Beyond T2 with three-electron density matrices: singlet thioformaldehyde (H₂CS) with C–H at 1.3 Å, (8e, 7o)

The model geometry, chosen for the singlet, is planar C2v, with these bond lengths in Å: C–S 1.61; each C–H 1.10. Angle: H1–C–H2 115°. From there C–H1 and C–H2 are set to 1.3 Å, the pieces moving rigidly. H is the Coulomb Hamiltonian of 8 electrons in the 7 natural orbitals of a ¹A₁ CASSCF/cc-pVDZ solution, with 8 inner orbitals (5 a₁, 1 b₁, 2 b₂) kept full. This finite model is defined by its integrals in double precision, and its lower bounds say nothing about the continuum.

Orbitals (C2v labels; main atomic weights):
1 (a₁): on S; S 3p 51%, S 3s 29%
2 (a₁): σ(C–H); H 1s 41%, C 2s 34%
3 (b₂): σ(C–H); C 2p 50%, H 1s 49%
4 (b₁): π(C–S); S 3p 57%, C 2p 42%
5 (b₁): π*(C–S); C 2p 57%, S 3p 42%
6 (a₁): σ*(C–H); H 1s 57%, C 2s 27%
7 (b₂): σ*(C–H); H 1s 49%, C 2p 44%

The determinant Φ with occupations |2222000⟩ lies at −436.4834 hartree. E is H's lowest singlet eigenvalue, in millihartree (mEh) from there, and −E will be called the correlation energy. How much of the gap that the two-electron conditions leave do the four three-electron conditions close, and which of them matter?

Energy bounds are rounded outwards (lower ones down, upper ones up). The gaps and percentages that follow come from the printed numbers, except the last sentence's shares, which are rounded to add up to 100%.

⟨H⟩ is linear in the one- and two-electron density matrices (the moments), so its minimum under conditions that every state obeys is a lower bound, here certified in interval arithmetic. The minimizing moments are called the optimum. With annihilators a, occupations n = a†a and their total N, ⟨B†B⟩ ≥ 0 for any linear combination B of monomials aa (D), a†a† (Q) or a†a (G). For aaa (T1) or a†aa (T2), the three-electron terms cancel in ⟨B†B + BB†⟩ ≥ 0. The moments are spin-invariant, and obey the sum rules ⟨X(N − 8)⟩ = ⟨XS_z⟩ = 0 for X = 1 or a†a.

Full CI (142 ¹A₁ functions) gives a state Ψ with the leading weights |2222000⟩ 0.913, |2220200⟩ 0.045, |2112011⟩ 0.013, |2202002⟩ 0.0060, |2022020⟩ 0.0054, |2202020⟩ 0.0045. Ψ proves E ≤ −86.3683 and is numerically exact, so a lower bound's gap to that is its own slack. With two-electron moments alone:
conditions | E ≥ | gap | gap over −E | seconds
DQG | −93.64 | 7.2717 | 8.4% | 0.1
DQG+T1 | −88.360 | 1.9917 | 2.3% | 0.3
DQG+T1+T2 | −86.603 | 0.2347 | 0.27% | 1

T1 and T2 each ask only that a sum of two squares be positive. With three-electron moments as further unknowns, each square can be held positive alone: ⟨B†B⟩ ≥ 0 for B of type aaa (D3) and a†a†a† (Q3), which add up to T1, and a†aa (E3) and a†a†a (F3), which add up to T2. The sum rules, now also with X = a†a†aa, tie the 56 electron triples to the 28 pairs. The unknowns grow from 209 to 2,027, and the new conditions are matrices of these sizes, by spatial symmetry.
operators | a₁ | a₂ | b₁ | b₂
D3, Q3, spin 1/2 | 32 | 24 | 28 | 28
D3, Q3, spin 3/2 | 7 | 12 | 8 | 8
E3, F3, spin 1/2 | 99 | 72 | 86 | 86
E3, F3, spin 3/2 | 39 | 36 | 36 | 36

Each line below adds some of them to DQG+T1+T2. An eigenvalue is the least value of a condition's mean square over B with coefficients of norm 1, and the last column has those below −10⁻⁵ of the conditions left out, at the optimum found. That optimum is uncertified. Its three-electron moments do not enter ⟨H⟩ and need not be unique, so one violated inequality can sometimes be mended at no cost, even where the whole condition cannot.
added | E ≥ | gap over −E | share of the DQG+T1+T2 gap closed | seconds | eigenvalues
D3 and Q3 | −86.601 | 0.27% | 0.9% | 9.8 | E3 −0.0018, F3 −0.0019
E3 | −86.4369 | 0.079% | 71% | 9.6 | Q3 −0.00045, F3 −0.00072
F3 | −86.4029 | 0.040% | 85% | 12 | D3 −0.00012, E3 −0.00027
E3 and F3 | −86.3773 | 0.010% | 96% | 14 | –
all four | −86.3768 | 0.0098% | 96% | 13 | –

With D3 and Q3, the optimum violates F3, for example on orbitals 2, 3 [σ(C–H)], 4 [π(C–S)] and 6, 7 [σ*(C–H)]. Take B₁ = a†₄↑a†₇↑a₃↓, B₂ = a†₄↑a†₆↑a₂↓, B₃ = a†₂↑a†₄↑a₆↓ and B₄ = a†₃↑a†₄↑a₇↓.
rounded mean of | Ψ | optimum
B₁†B₁ = n₃↓(1−n₄↑)(1−n₇↑) = n₃↓ − n₃↓n₄↑ − n₃↓n₇↑ + n₃↓n₄↑n₇↑ | 0.04780 | 0.04844
B₂†B₂ = n₂↓(1−n₄↑)(1−n₆↑) | 0.04692 | 0.04725
B₃†B₃ = (1−n₂↑)(1−n₄↑)n₆↓ | 0.00053 | 0.00037
B₄†B₄ = (1−n₃↑)(1−n₄↑)n₇↓ | 0.00053 | 0.00036
B₁†B₂ = −(1−n₄↑)a†₃↓a†₆↑a₇↑a₂↓ | −0.00091 | −0.00069
B₁†B₃ = −(1−n₄↑)a†₂↑a†₃↓a₇↑a₆↓ | 0.00245 | 0.00232
B₁†B₄ = (1−n₄↑)a†₃↑a†₃↓a₇↓a₇↑ | −0.00426 | −0.00411
B₂†B₃ = (1−n₄↑)a†₂↑a†₂↓a₆↓a₆↑ | −0.00427 | −0.00402
B₂†B₄ = −(1−n₄↑)a†₂↓a†₃↑a₇↓a₆↑ | 0.00244 | 0.00226
B₃†B₄ = −(1−n₄↑)a†₃↑a†₆↓a₇↓a₂↑ | −0.00042 | −0.00005
For B = B₁ − B₂ − 6B₃ + 6B₄, the last column gives ⟨B†B⟩ = 0.04844 + 0.04725 + 36×0.00037 + 36×0.00036 + 2×0.00069 − 12×0.00232 − 12×0.00411 − 12×0.00402 − 12×0.00226 + 72×0.00005 = −0.02557, against 0.00390 in Ψ. T2 lets this pass, because the optimum's ⟨BB†⟩ is about 64, which makes up for it. Imposing this 4×4 block alone gains next to nothing.

With E3, the optimum violates F3, for example on orbitals 1 [on S], 2, 3 [σ(C–H)] and 4 [π(C–S)]. Take B₁ = a†₂↑a†₃↑a₄↓ and B₂ = a†₁↑a†₄↑a₃↓.
rounded mean of | Ψ | optimum
B₁†B₁ = (1−n₂↑)(1−n₃↑)n₄↓ = n₄↓ − n₂↑n₄↓ − n₃↑n₄↓ + n₂↑n₃↑n₄↓ | 0.00053 | 0.00056
B₂†B₂ = (1−n₁↑)n₃↓(1−n₄↑) | 0.00004 | −0.00005
B₁†B₂ = a†₄↓a₃↑a₂↑a†₁↑a†₄↑a₃↓ = a†₁↑a†₄↑a†₄↓a₃↓a₃↑a₂↑ | 0.00000 | −0.00041
The last column's −0.00005 for B₂ is already impossible, and the cross term makes it worse. For B = B₁ + B₂, ⟨B†B⟩ = 0.00056 − 0.00005 − 2×0.00041 = −0.00031, against 0.00057 in Ψ. T2 lets this pass, because the optimum's ⟨BB†⟩ is about 0.064, which makes up for it. Imposing this 2×2 block alone gives E ≥ −86.4367, closing 0.3% of the gap of that rung.

The optima can be compared with Ψ. In this selection, n with no arrow counts both spins, and S is an orbital's spin.
rounded mean of | Ψ | all four | DQG+T1+T2 | DQG
n₁ | 1.996 | 1.996 | 1.996 | 1.993
n₂ | 1.967 | 1.967 | 1.966 | 1.961
n₃ | 1.960 | 1.960 | 1.960 | 1.959
n₄ | 1.899 | 1.899 | 1.899 | 1.893
n₅ | 0.106 | 0.106 | 0.106 | 0.114
n₆ | 0.041 | 0.041 | 0.041 | 0.043
n₇ | 0.032 | 0.032 | 0.033 | 0.037
a†₅↑a†₅↓a₄↓a₄↑ | −0.210 | −0.210 | −0.210 | −0.215
a†₇↑a†₇↓a₃↓a₃↑ | −0.080 | −0.080 | −0.080 | −0.094
a†₆↑a†₆↓a₂↓a₂↑ | −0.076 | −0.076 | −0.076 | −0.086
S₆·S₇ | −0.010 | −0.010 | −0.010 | −0.008
S₂·S₃ | −0.010 | −0.010 | −0.010 | −0.006

So −86.3768 ≤ E ≤ −86.3683. The three-electron conditions divide the gap by about 0.2347/0.0085 = 28, for 13 times the run time. What is left is the sum of the certificate's squares in Ψ. In the one found, before rounding, E3 holds 47%, F3 holds 47%, Q3 holds 4% and the others 2%.